Two-orbital bosons with pair exchange on the checkerboard lattice at filling 1

Each site of the infinite checkerboard lattice (a square lattice with both diagonals in every second square) holds any number of bosons a and b, with n = n_a + n_b. A site has 4 square bonds and 2 diagonal bonds.
H = −Σ_square K_ij − ¼ Σ_diagonal K_ij + Σ u_i, with K_ij = a_i†a_j + b_i†b_j + h.c. and u = 15n(n − 1) − 5(a†² + b†²)(a² + b²).
Bound e, the lowest energy per site at mean density ⟨n⟩ = 1.

Bounds and percentage ranges are rounded outwards (lower ends down, upper ends up). Gaps and other percentages come from the printed numbers.

Anderson's bound writes H as a sum of overlapping cluster Hamiltonians h, each at least its lowest level. Single bonds need no chemical potential here. Each h conserves N = Σ n, so small N can be diagonalized (levels at or near the minimum are rounded down, to certified floors). For the tail of large N, h is bounded by a sum of one-site floors, since ±K_ij ≤ n_i + n_j, and (a†² + b†²)(a² + b²) ≤ n² gives u ≥ −15n + 10n².
A square bond has h = −K₁₂ + (2/9)(u₁ + u₂). On |b, b⟩, |a, b⟩, |a, a⟩, |b², 0⟩, |ab, 0⟩, |a², 0⟩ (symmetrized) it is [0, 0, 0, −2, 0, 0; 0, 0, 0, 0, −2, 0; 0, 0, 0, 0, 0, −2; −2, 0, 0, 40/9, 0, −20/9; 0, −2, 0, 0, 20/3, 0; 0, 0, −2, −20/9, 0, 40/9]. For N = 0…3 the lowest levels are 0, −1, −1.1769, 0.628. For whole n the floor is (20/9)n² − (13/3)n ≥ 3n − 52/9 on each end, so h ≥ 3N − 104/9, which is at least 0.4444 from N = 4 on.
A diagonal bond has 1/4 times the h of a square bond.
So e ≥ 2 × (−1.1769) − 0.2943 ≥ −2.649.

Trial states bound e from above. The best Gutzwiller product of one-site states that was found has probabilities P(0), P(1), … ≈ 0.134, 0.734, 0.130, 0.002, <0.001, … with a condensate amplitude of 0.72. From its unrounded amplitudes, on-site energy 1.601 and hopping −2.344 give e ≤ −0.743. Products of clusters of 2 sites, holding 1/4 of the square bonds, give −0.782. Those of 3 sites, holding 1/3 of the square bonds and 1/3 of the diagonal bonds, give −0.799.

In the table, a cluster's bonds first have equal weights within a class, each with its share of its ends. Then each u, n and bond gets its own weight. The chemical potential is optimized for every entry. Sectors up to the listed N (lower for a row's smaller clusters) are certified one by one, on symmetric states, which hold the lowest level by Perron–Frobenius. A 4-clique is four mutually bonded sites. Gaps from the reweighted bounds to −0.799 are relative to T = 2.37, the size of the hopping energy in the cluster product.
clusters | sites | N ≤ | states in the largest sector | e ≥ (equal) | e ≥ (reweighted) | gap | seconds
bonds | 2, 2 | 18 | 670 | −2.648 | −2.648 | 78% | 0.7
pairs of adjacent bonds of one class | 3, 3 | 7 | 416 | −1.853 | −1.814 | 43% | 0.5
triangles | 3 | 7 | 416 | −1.802 | −1.785 | 42% | 0.2
4-rings + diagonal bonds | 4, 2 | 8 | 939 | −1.772 | −1.771 | 41% | 0.3
4-cliques | 4 | 8 | 939 | −1.606 | −1.606 | 34% | 0.2

At the optimum the 4-site cluster has N = 4, and P(n) ≈ 0.122, 0.758, 0.119, 0.001, <0.001, …, against 0.132, 0.737, 0.129, 0.002, <0.001, … in the cluster product. Thus −1.606 ≤ e ≤ −0.799, and the Gutzwiller bound is too high by 2.3% to 37% of T.

With the hopping scaled by s, using reweighted 4-cliques:
s | e ≥ | Gutzwiller e ≤
1/4 | −0.091 | 0.000
1/2 | −0.393 | 0.000
3/4 | −0.915 | −0.235
5/4 | −2.406 | −1.383
3/2 | −3.274 | −2.108
2 | −5.136 | −3.724
As e is concave in s, the true hopping energy at s = 1 is at least (−5.136 + 0.799)/1 = −4.337 and at most (−0.799 + 0.091)/0.75 = −0.944.